Bounds from concavity in the spinless t–V model on a chain with hexagons and four sites per cell at n = 1/4

Spinless fermions move on an infinite one-dimensional lattice with sites A, B, C and D in each cell. Each cell's bonds, with the far end's cell offset in brackets, are of three types:
  α: A–B
  β: A–C, A–D
  γ: C–D(1), D–C(1)
Coordination numbers are 3 for A, C and D, and 1 for B.

  H = Σ_bonds [−t T_ij + V n_i n_j],

with T_ij = c†_i c_j + h.c. and n_i = c†_i c_i. Here t = 1 and V = −1. There are n = 1/4 fermions per site, or 1 per cell, and e is the ground-state energy per site. What do energy bounds at other values of V prove about w = ⟨∂H/∂V⟩ per site, in any ground state at V = −1?

Bounds on e and w are rounded outwards (lower ones down, upper ones up), and a tiny safety margin can shift even round values. Gaps come from the printed numbers.

Here w = 0.25⟨n_i n_j on α bonds⟩ + 0.5⟨n_i n_j on β bonds⟩ + 0.5⟨n_i n_j on γ bonds⟩, averaged over equivalent terms. The ground state at V = −1 is a trial state at any other V, so e(V) ≤ e(−1) + (V + 1)w. A lower bound at a larger V therefore limits w from below, and one at a smaller V from above.

Lower bounds come from Anderson's argument. In a symmetry-averaged state equivalent terms have equal means, so one cell of H − μ Σ n_i has the same mean as any cluster operator h with the same total coefficient for each type of term. That mean is at least the lowest level of h over all particle numbers. The equivalent sites are C ~ D. The coefficients are optimized on the sites C0 A1 B1 C1 D1 C2, and then on A0 C0 D0 A1 B1 C1 D1 A2 C2 D2 A3 C3 D3, in 2 s a point. Sites are named by position, so B1 is site B of cell 1. Upper bounds are from matrix-product states of bond dimension up to 56. The gap between the two is given relative to the energy that the upper bound gains over uncorrelated sites, filled at random.

At V = −1, with sites numbered from 1 as listed, the coefficients on six sites, at μ = −1.79, round to
  h = −T_23 − 0.6 T_24 − 1.4 T_25 − 2(T_15 + T_56)/2 − n_2 n_3 − 0.85 n_2 n_4 − 1.15 n_2 n_5 − 2(n_1 n_5 + n_5 n_6)/2 + 1.79 n_2 + 1.79 n_3 + 0.8(n_1 + n_6)/2 + 0.49 n_4 + 2.29 n_5.
With 0, 1, 2, … fermions the lowest levels are about 0.00, −0.679, −0.680, −0.681, −0.40, 0.59, 2.16. The proved minimum gives e ≥ [−0.6809 − 1.79]/4 ≥ −0.6178. A separate certificate, not shown, has less rounded coefficients, and its own minimum over all particle numbers gives −0.6175.

At V = −2, the coefficients on six sites, at μ = −2.76, round to
  h = −T_23 − 0.84 T_24 − 1.16 T_25 − 2(T_15 + T_56)/2 − 2 n_2 n_3 − 1.71 n_2 n_4 − 2.29 n_2 n_5 − 4(n_1 n_5 + n_5 n_6)/2 + 2.76 n_2 + 2.76 n_3 + 1.96(n_1 + n_6)/2 + 0.66 n_4 + 2.9 n_5.
The levels are about 0.000, −0.031, 0.08, 0.05, −0.025, −0.001, 1.04. The proved minimum gives e ≥ [−0.0312 − 2.76]/4 = −0.6978. A separate certificate with less rounded coefficients gives −0.6975.

The table's other lower bounds, including all those on 13 sites, come from separate certificates that are not shown. Unless stated otherwise, what follows uses the better lower bound in each row.
V | lower bound, 6 sites | lower bound, 13 sites | upper bound | uncorrelated sites | gap
−4 | −1.3441 | −1.3441 | – | – | –
−3 | −1.0146 | −1.0146 | – | – | –
−2 | −0.6975 | −0.6931 | −0.6429 | −0.1563 | 10%
−1.5 | −0.6457 | −0.6187 | – | – | –
−1 | −0.6175 | −0.5830 | −0.5630 | −0.0781 | 4.1%
−0.75 | −0.6072 | −0.5681 | – | – | –
−0.5 | −0.5985 | −0.5546 | −0.5304 | −0.0391 | 4.9%
−0.25 | −0.5907 | −0.5425 | – | – | –
0 | −0.5835 | −0.5316 | – | – | –

The chords from V = −1 are:
  to −4: w ≤ (−0.5630 + 1.3441)/3 ≤ 0.261
  to −3: w ≤ (−0.5630 + 1.0146)/2 ≤ 0.226
  to −2: w ≤ (−0.5630 + 0.6931) ≤ 0.131
  to −1.5: w ≤ (−0.5630 + 0.6187)/0.5 ≤ 0.112
  to −0.75: w ≥ (−0.5681 + 0.5630)/0.25 ≥ −0.021
  to −0.5: w ≥ (−0.5546 + 0.5630)/0.5 ≥ 0.016
  to −0.25: w ≥ (−0.5425 + 0.5630)/0.75 ≥ 0.027
  to 0: w ≥ (−0.5316 + 0.5630) ≥ 0.031
So 0.031 ≤ w ≤ 0.112, from V = 0 and −1.5. The trial state has 0.072 (uncertified). With six sites the range is −0.021 to 0.135. The short chord to −0.75 is not the best, and over so small a step the gap 0.02 amounts to 0.080 in w.

At V = −2 the best chords go to −1 and −4: w ≥ (−0.5830 + 0.6429) ≥ 0.059 and w ≤ (−0.6429 + 1.3441)/2 ≤ 0.351, against 0.100 in the trial state.
At V = −0.5 the best chords go to 0 and −1.5: w ≥ (−0.5316 + 0.5304)/0.5 ≥ −0.003 and w ≤ (−0.5304 + 0.6187) ≤ 0.089, against 0.058 in the trial state.
These two ranges overlap, so they do not prove that w changes at all. Concavity also fills in the table: e(−0.875) is at least the average of −0.5830 and −0.5681, so at least −0.5756, and at most −0.5630 + 0.125 × (0.112) ≤ −0.5490.